First hole band in a continuum model of alternately twisted trilayer MoTe₂ at 3.7°

Take a moiré period of 5.5 nm and a mass of 0.6 mₑ, rounded so that a wave p = (h, j), in reciprocal vectors 60° apart, costs 110|p|² = 110(h² + hj + j²) meV. Summing over g = (1, 0), (−1, 1), (0, −1), and with illustrative couplings, one valley's holes see −16 Σ cos(g·r + 90°) in layer 1, −32 Σ cos(g·r − 90°) in layer 2 and −16 Σ cos(g·r + 90°) in layer 3. Tunnelling out of layer 2 multiplies by −18 Σ exp(iq·r), over q = (−1/3, −1/3), (2/3, −1/3), (−1/3, 2/3). Bloch vector k has p = k + G + K in layers 1 and 3 and k + G − K in layer 2, with K = (1/3, 1/3). G is any reciprocal vector. With bands E₁(k) ≤ E₂(k) ≤ …, bound the first one's width W and the gap Δ = min E₂ − max E₁, and test whether the band is topological.

Bounds not marked as approximate are rounded outwards (lower ones down, upper ones up), scaled squared distances up and margins down. Percentages and bounds on W and Δ come from the printed numbers.

The potential is at least −83.2 and the tunnelling at most 76.4 in norm, so H ≥ 110|p|² − 159.6. Using that on the waves beyond a cutoff, in the Schur complement, gives a lower matrix to set against Ritz's. At Γ and ±K, combine each wave with its turns by 120°, which takes (1, 0) to (−1, 1), and by 240°, weighted by 1, ωᵐ and ω²ᵐ, with ω = exp(2πi/3). H conserves this rotation index m, and the waves with |p|² ≤ 1/3 give these small matrices:

k | m | layer: diagonal entry | size of coupling | lowest level ≤ | with more waves
Γ | 0 | 1: 110/3 − 16 cos 90° = 110/3; 2: 110/3 − 32 cos 90° = 110/3; 3: 110/3 − 16 cos 90° = 110/3 | 36, 36 | −14.2 | [−19.1, −19.0]
Γ | 1 | 1: 110/3 − 16 cos 210° ≈ 50.52; 2: 110/3 − 32 cos 210° ≈ 64.38; 3: 110/3 − 16 cos 210° ≈ 50.52 | 18, 18 | 31.1 | [14.1, 14.2]
Γ | 2 | 1: 110/3 − 16 cos 330° ≈ 22.810; 2: 110/3 − 32 cos 330° ≈ 8.954; 3: 110/3 − 16 cos 330° ≈ 22.810 | 18, 18 | −10.4 | [−13.6, −13.5]
K | 0 | 1: 110/3 − 16 cos 90° = 110/3; 2: 0; 3: 110/3 − 16 cos 90° = 110/3 | 18√3, 18√3 | −29.4 | [−38.1, −38.0]
K | 1 | 1: 110/3 − 16 cos 330° ≈ 22.81; 3: 110/3 − 16 cos 330° ≈ 22.81 | 0 | 22.9 | [10.0, 10.1]
K | 2 | 1: 110/3 − 16 cos 210° ≈ 50.52; 3: 110/3 − 16 cos 210° ≈ 50.52 | 0 | 50.6 | [25.9, 26.0]
−K | 0 | 1: 0; 2: 110/3 − 32 cos 90° = 110/3; 3: 0 | 18√3, 18√3 | −29.4 | [−34.3, −34.2]
−K | 1 | 2: 110/3 − 32 cos 330° ≈ 8.95 | – | 9.0 | [−7.2, −7.1]
−K | 2 | 2: 110/3 − 32 cos 210° ≈ 64.38 | – | 64.4 | [31.5, 31.6]

In the whole zone |k| ≤ 1/√3, and one lower matrix serves for all levels below 12 if the omitted waves lie higher:

waves | omitted waves at least | upper − lower for E₁ and E₂ at the corners
36 | 110(√(13/3) − 1/√3)² − 159.6 ≈ 89 | up to about 2.6
63 | 110(√(19/3) − 1/√3)² − 159.6 ≈ 254 | up to about 0.039
108 | 110(√(31/3) − 1/√3)² − 159.6 ≈ 605 | up to about 9.9×10⁻⁵

The rotations and a mirror with complex conjugation leave 1/6 of the zone, a triangle with corners Γ = (0, 0), K′ = (2/3, −1/3) and K = (1/3, 1/3) (K′ is equivalent to −K). Cut it into cells, and let μ ≤ E₁ be the lower matrix's least eigenvalue. For any point c, μ − 110|k − c|² is concave in k, so its least value at the corners bounds the whole cell. With rounded entries, four triangles give E₁ ≥ −41.9:

corners | μ there | c | 110 × squared distance to c | least difference
Γ, (1/3, −1/6), (1/6, 1/6) | −19.1, −30.4, −32.5 | (0.23, 0.04) | 7.1, 3.6, 1.4 | −34.0
(1/6, 1/6), (1/3, −1/6), K | −32.5, −30.4, −38.1 | (0.33, 0.15) | 2.7, 11.0, 3.8 | −41.9
(1/3, −1/6), (1/2, 0), K | −30.4, −35.0, −38.1 | (0.33, 0.15) | 11.0, 2.9, 3.8 | −41.9
(1/3, −1/6), K′, (1/2, 0) | −30.4, −34.3, −35.0 | (0.57, −0.15) | 6.7, 2.8, 1.9 | −37.1

From above, freeze each cell's lowest state at its centre. Its energy is convex in k, so the corners prove E₁ ≤ −15.9:

corners | frozen state's energy there
Γ, (1/6, −1/12), (1/6, 1/6) | −15.9, −21.9, −29.5
(1/6, −1/12), (1/3, −1/6), (1/6, 1/6) | −23.2, −27.5, −27.3
(1/6, 1/6), (1/3, −1/6), K | −31.7, −20.8, −34.4
(1/3, −1/6), K′, K | −26.8, −25.9, −24.3

E₂ is bounded from below like E₁, after adding to the lower matrix a large multiple of the projector on the centre's lowest state, which has rank one. Conversely, E₁ ≤ −38.046 at K, E₁ ≥ −19.046 at Γ and E₂ ≤ −13.512 at Γ, so Δ ≤ 5.534 and W ≥ 19.000. The slack is the distance to that, as a share of it. Now bisect the worst cell repeatedly, each half keeping its parent's bound if that is better. Here the corner values and distances aren't rounded.

triangles, at most | min E₁ ≥ | max E₁ ≤ | min E₂ ≥ | W ≤ | slack | time
4 | −41.7 | −15.9 | −15.5 | 25.8 | 36% | 0.3 s
16 | −38.069 | −19.042 | −13.524 | 19.027 | 0.14% | 1.3 s

So 19.000 ≤ W ≤ 19.027 and 5.518 ≤ Δ ≤ 5.534 meV. The band is isolated, with Δ/W ≥ 0.29, and has m = 0, 0 and 0 at Γ, K and −K. Up to sign, their sum is the Chern number modulo 3, so that is a multiple of 3, perhaps zero.

As the bias (half of which is added to layer 1, and half taken from the last layer) varies from its 0 meV, these are the lowest state's m and the least margin by which it lies below the next:

bias | Γ | K | −K
0 | 0, by 5.4 | 0, by 48 | 0, by 27
5 | 0, by 5.5 | 0, by 47 | 0, by 27
15 | 0, by 5.5 | 0, by 44 | 0, by 28
40 | 0, by 5.6 | 0, by 35 | 0, by 33
80 | 0, by 3.4 | 0, by 21 | 0, by 47